Certified correlations of the spin-½ XYZ chain with a Dzyaloshinskii–Moriya term

Each site n ∈ ℤ has a spin Sₙ of length ½ (ħ = 1), and

H = Σₙ [SˣₙSˣₙ₊₁ + 0.5 (SʸₙSʸₙ₊₁ + SᶻₙSˣₙ₊₁ − SˣₙSᶻₙ₊₁) + 1.5 SᶻₙSᶻₙ₊₁].

Bound the mean of O = SʸₙSʸₙ₊₁, averaged over n, in every ground state, and then other correlations.

Bounds are rounded outwards (lower ones down, upper ones up). Widths come from the printed bounds.

The spectrum of O runs from −0.25 to 0.25. A matrix-product state of bond dimension χ = 48 has energy at most U = −0.4876 per site. A ground state of H is a trial state for H + tΣₙO, so if that operator's energy is at least L(t), then t⟨O⟩ ≥ L(t) − U.

For t = 2, that operator is the sum of the translates of

K = 0.5 Sˣ₁Sˣ₂ + 0.5 Sˣ₂Sˣ₃ + 1.25 Sʸ₁Sʸ₂ + 1.25 Sʸ₂Sʸ₃ + 0.75 Sᶻ₁Sᶻ₂ + 0.75 Sᶻ₂Sᶻ₃ + 0.25 (Sᶻ₁Sˣ₂ − Sˣ₁Sᶻ₂) + 0.25 (Sᶻ₂Sˣ₃ − Sˣ₂Sᶻ₃).

The lowest of the 8 levels of K is −0.8829. So ⟨O⟩ ≥ (−0.883 + 0.4876)/2 ≥ −0.198.

For t = −1, take

K = 0.5 Sˣ₁Sˣ₂ + 0.5 Sˣ₂Sˣ₃ − 0.25 Sʸ₁Sʸ₂ − 0.25 Sʸ₂Sʸ₃ + 0.75 Sᶻ₁Sᶻ₂ + 0.75 Sᶻ₂Sᶻ₃ + 0.25 (Sᶻ₁Sˣ₂ − Sˣ₁Sᶻ₂) + 0.25 (Sᶻ₂Sˣ₃ − Sˣ₂Sᶻ₃).

The lowest of the 8 levels of K is −0.4303. The lowest is a root of 512λ³ − 64λ² − 120λ + 1. So ⟨O⟩ ≤ (−0.431 + 0.4876)/(−1) ≤ −0.056.

Averaged over translations, any state's density matrix on S₁…S₆ has equal marginals on its first and last five spins. Minimizing the energy over all such matrices, at round values of t picked with hindsight from the optimization below, gives:

t | L(t) | ⟨O⟩
−2 | −0.407 | ≤ −0.040
−1 | −0.401 | ≤ −0.086
−0.5 | −0.451 | ≤ −0.073
0.5 | −0.578 | ≥ −0.181
1 | −0.654 | ≥ −0.167
2 | −0.829 | ≥ −0.171

With t optimized for each side, and shown rounded, the interval closes as follows. Each row rests on separate certificates, which are not printed. At infinite t, H drops out, which leaves a bound on O alone, such as an end of its spectrum. Widths are fractions of the operator's spectral range.

cluster | L(0) | best t (lower, upper) | ⟨O⟩ | width | time
S₁S₂ | −0.799 | ∞, −1.596 | −0.25 to −0.055 | 39% | 0.03 s
S₁S₂S₃ | −0.543 | 2.1824, −1.4 | −0.197 to −0.079 | 24% | 0.03 s
S₁…S₄ | −0.543 | 2.1832, −1.4 | −0.197 to −0.079 | 24% | 0.04 s
S₁…S₅ | −0.510 | 1.16, −1.0 | −0.166 to −0.086 | 16% | 0.07 s
S₁…S₆ | −0.510 | 1.15, −1.0 | −0.166 to −0.086 | 16% | 0.2 s

Without any U, S₁…S₆ allows −0.25 to 0.25; with U = −0.37499 (χ = 1), −0.218 to 0.001; with U = −0.459 (χ = 2), −0.185 to −0.062; with U = −0.4833 (χ = 4), −0.169 to −0.082.

The same method bounds other means. The last two columns, from the density matrix that gives L(0) and from the trial state, are uncertified.

operator | spectral range | proved on S₁…S₆ | width | at L(0) | trial state
SˣₙSˣₙ₊₁ | 0.5 | −0.175 to −0.103 | 14% | −0.147 | −0.131
SʸₙSʸₙ₊₁ | 0.5 | −0.166 to −0.086 | 16% | −0.127 | −0.116
SᶻₙSᶻₙ₊₁ | 0.5 | −0.201 to −0.124 | 15% | −0.158 | −0.163
SᶻₙSˣₙ₊₁ − SˣₙSᶻₙ₊₁ | 1 | −0.211 to −0.012 | 20% | −0.125 | −0.110
SˣₙSˣₙ₊₂ | 0.5 | −0.010 to 0.116 | 25% | 0.060 | 0.044
SᶻₙSᶻₙ₊₂ | 0.5 | 0.014 to 0.155 | 28% | 0.075 | 0.086
SʸₙSʸₙ₊₂ | 0.5 | −0.033 to 0.089 | 24% | 0.023 | 0.019
SˣₙSˣₙ₊₃ | 0.5 | −0.112 to 0.049 | 32% | −0.036 | −0.021
SᶻₙSᶻₙ₊₃ | 0.5 | −0.147 to 0.050 | 39% | −0.041 | −0.049

The signs of ⟨SˣₙSˣₙ₊₂⟩, ⟨SʸₙSʸₙ₊₂⟩, ⟨SˣₙSˣₙ₊₃⟩ and ⟨SᶻₙSᶻₙ₊₃⟩ stay open.